A contact force in a linear potential

(a) A particle on the line has H = −d²/dx² − δ(x) + V with V = 2|x| (ħ²/2m = 1). Enclose its lowest energy E₀.
(b) As in (a), with H = −d²/dx² − 3δ(x) + V.
(c) As in (a), with H = −d²/dx² − 4δ(x) + V.

Bounds are rounded outwards (lower ones down, upper ones up). Gaps and percentages come from the rounded numbers as printed.

(a) The ground state is even, so work on x > 0. The energy is ∫(ψ′² + Vψ²) − (1/2)ψ(0)². Completing the square with any W gives ∫((ψ′ + Wψ)² + Uψ²), with U = V + W′ − W², plus a boundary term. The boundary term is (W(0) − 1/2)ψ(0)², so W(0) = 1/2 gives E₀ ≥ inf U.

For W = 1/2, U = 2x − 1/4, and
  U + 1/4 = 2x ≥ 0
so E₀ ≥ −1/4 = −0.25.

With W = 1/2 + ax/(x + 2), inf U is largest near a = 2.26. For W = 1/2 + 7x/(3(x + 2)), U = 2x + 14/(3(x + 2)²) − (17x + 6)²/(36(x + 2)²), and
  (x + 2)²(U − 81/100) = 2x³ − 377x²/450 − 68x/75 + 32/75 = (x − 1/2)²(2x + 13/150) + (242/225)(x − 27/44)² ≥ 0
so E₀ ≥ 81/100 = 0.81.

Upper bound. In this form of the energy a trial state needs no condition at 0. Take ψ = (1 + 5x/3)φ with φ = e^(−2x), so that ψ′/φ = −10x/3 − 1/3. Averaging over the normalized φ², ⟨xⁿ⁺¹⟩/⟨xⁿ⟩ = (n + 1)/4, so ⟨x⟩ = 1/4, ⟨x²⟩ = 1/8 and ⟨x³⟩ = 3/32. Then
  norm = ⟨25x²/9 + 10x/3 + 1⟩ = 25/72 + 5/6 + 1 = 157/72
  kinetic = ⟨100x²/9 + 20x/9 + 1/9⟩ = 25/18 + 5/9 + 1/9 = 37/18
  potential = ⟨50x³/9 + 20x²/3 + 2x⟩ = 25/48 + 5/6 + 1/2 = 89/48
Also ψ(0)²/∫φ² = 4, so E₀ ≤ (37/18 + 89/48 − 2)/(157/72) = 275/314 < 0.876.

So 0.810 ≤ E₀ ≤ 0.876, a gap of 5.9% of the height above the sum of min V and the bare contact level (1.12). Numerically (uncertified) E₀ ≈ 0.8672. On the same scale the lower bounds −0.250 and 0.810 miss it by 100% and 5.1%, and the upper by 0.79%.

(b) The energy is ∫(ψ′² + Vψ²) − (3/2)ψ(0)². The boundary term is (W(0) − 3/2)ψ(0)², so W(0) = 3/2 gives E₀ ≥ inf U.

For W = 3/2, U = 2x − 9/4, and
  U + 9/4 = 2x ≥ 0
so E₀ ≥ −9/4 = −2.25.

With W = 3/2 + ax/(x + 2), inf U is largest near a = 1.23. For W = 3/2 + 5x/(4(x + 2)), U = 2x + 5/(2(x + 2)²) − (11x + 12)²/(16(x + 2)²), and
  (x + 2)²(U + 17/10) = 2x³ + 171x²/80 − 17x/10 + 3/10 = 2x(x − 1/4)² + (251/80)(x − 73/251)² + 139/4016 ≥ 0
so E₀ ≥ −17/10 = −1.7.

With W = 3/2 + ax/(x + 5), inf U is largest near a = 3.02. For W = 3/2 + 3x/(x + 5), U = 2x + 15/(x + 5)² − 9(3x + 5)²/(4(x + 5)²), and
  (x + 5)²(U + 927/560) = 2x³ + 787x²/560 − 53x/56 + 15/112 = (x − 1/4)²(2x + 15/7) + 21x²/80 ≥ 0
so E₀ ≥ −927/560 > −1.6554.

Upper bound. Take ψ = (1 + 9x/10)φ with φ = e^(−12x/5), so that ψ′/φ = −54x/25 − 3/2. Averaging over the normalized φ², ⟨xⁿ⁺¹⟩/⟨xⁿ⟩ = 5(n + 1)/24, so ⟨x⟩ = 5/24, ⟨x²⟩ = 25/288 and ⟨x³⟩ = 125/2304. Then
  norm = ⟨81x²/100 + 9x/5 + 1⟩ = 9/128 + 3/8 + 1 = 185/128
  kinetic = ⟨2916x²/625 + 162x/25 + 9/4⟩ = 81/200 + 27/20 + 9/4 = 801/200
  potential = ⟨81x³/50 + 18x²/5 + 2x⟩ = 45/512 + 5/16 + 5/12 = 1255/1536
Also ψ(0)²/∫φ² = 24/5, so E₀ ≤ (801/200 + 1255/1536 − 36/5)/(185/128) < −1.6452.

So −1.6554 ≤ E₀ ≤ −1.6452, a gap of 1.7% of the height above the sum of min V and the bare contact level (0.603). Numerically (uncertified) E₀ ≈ −1.64654. On the same scale the lower bounds −2.2500, −1.7000 and −1.6554 miss it by 100%, 8.9% and 1.5%, and the upper by 0.22%.

(c) The energy is ∫(ψ′² + Vψ²) − 2ψ(0)². The boundary term is (W(0) − 2)ψ(0)², so W(0) = 2 gives E₀ ≥ inf U.

For W = 2, U = 2x − 4, and
  U + 4 = 2x ≥ 0
so E₀ ≥ −4.

With W = 2 + ax/(x + 2), inf U is largest near a = 0.964. For W = 2 + x/(x + 2), U = 2x + 2/(x + 2)² − (3x + 4)²/(x + 2)², and
  (x + 2)²(U + 57/16) = 2x³ + 41x²/16 − 7x/4 + 1/4 = (x − 1/4)²(2x + 3) + (9/16)(x − 1/3)² ≥ 0
so E₀ ≥ −57/16 = −3.5625.

With W = 2 + ax/(x + 5), inf U is largest near a = 2.38. For W = 2 + 12x/(5(x + 5)), U = 2x + 12/(x + 5)² − 4(11x + 25)²/(25(x + 5)²), and
  (x + 5)²(U + 707/200) = 2x³ + 167x²/40 − 53x/20 + 3/8 = (x − 1/4)²(2x + 33/10) + (15/8)(x − 3/10)² ≥ 0
so E₀ ≥ −707/200 = −3.535.

Upper bound. Take ψ = (1 + 4x/5)φ with φ = e^(−14x/5), so that ψ′/φ = −56x/25 − 2. Averaging over the normalized φ², ⟨xⁿ⁺¹⟩/⟨xⁿ⟩ = 5(n + 1)/28, so ⟨x⟩ = 5/28, ⟨x²⟩ = 25/392 and ⟨x³⟩ = 375/10976. Then
  norm = ⟨16x²/25 + 8x/5 + 1⟩ = 2/49 + 2/7 + 1 = 65/49
  kinetic = ⟨3136x²/625 + 224x/25 + 4⟩ = 8/25 + 8/5 + 4 = 148/25
  potential = ⟨32x³/25 + 16x²/5 + 2x⟩ = 15/343 + 10/49 + 5/14 = 415/686
Also ψ(0)²/∫φ² = 28/5, so E₀ ≤ (148/25 + 415/686 − 56/5)/(65/49) < −3.52426.

So −3.53500 ≤ E₀ ≤ −3.52426, a gap of 2.3% of the height above the sum of min V and the bare contact level (0.475). Numerically (uncertified) E₀ ≈ −3.524668. On the same scale the lower bounds −4.00000, −3.56250 and −3.53500 miss it by 100%, 8.0% and 2.2%, and the upper by 0.086%.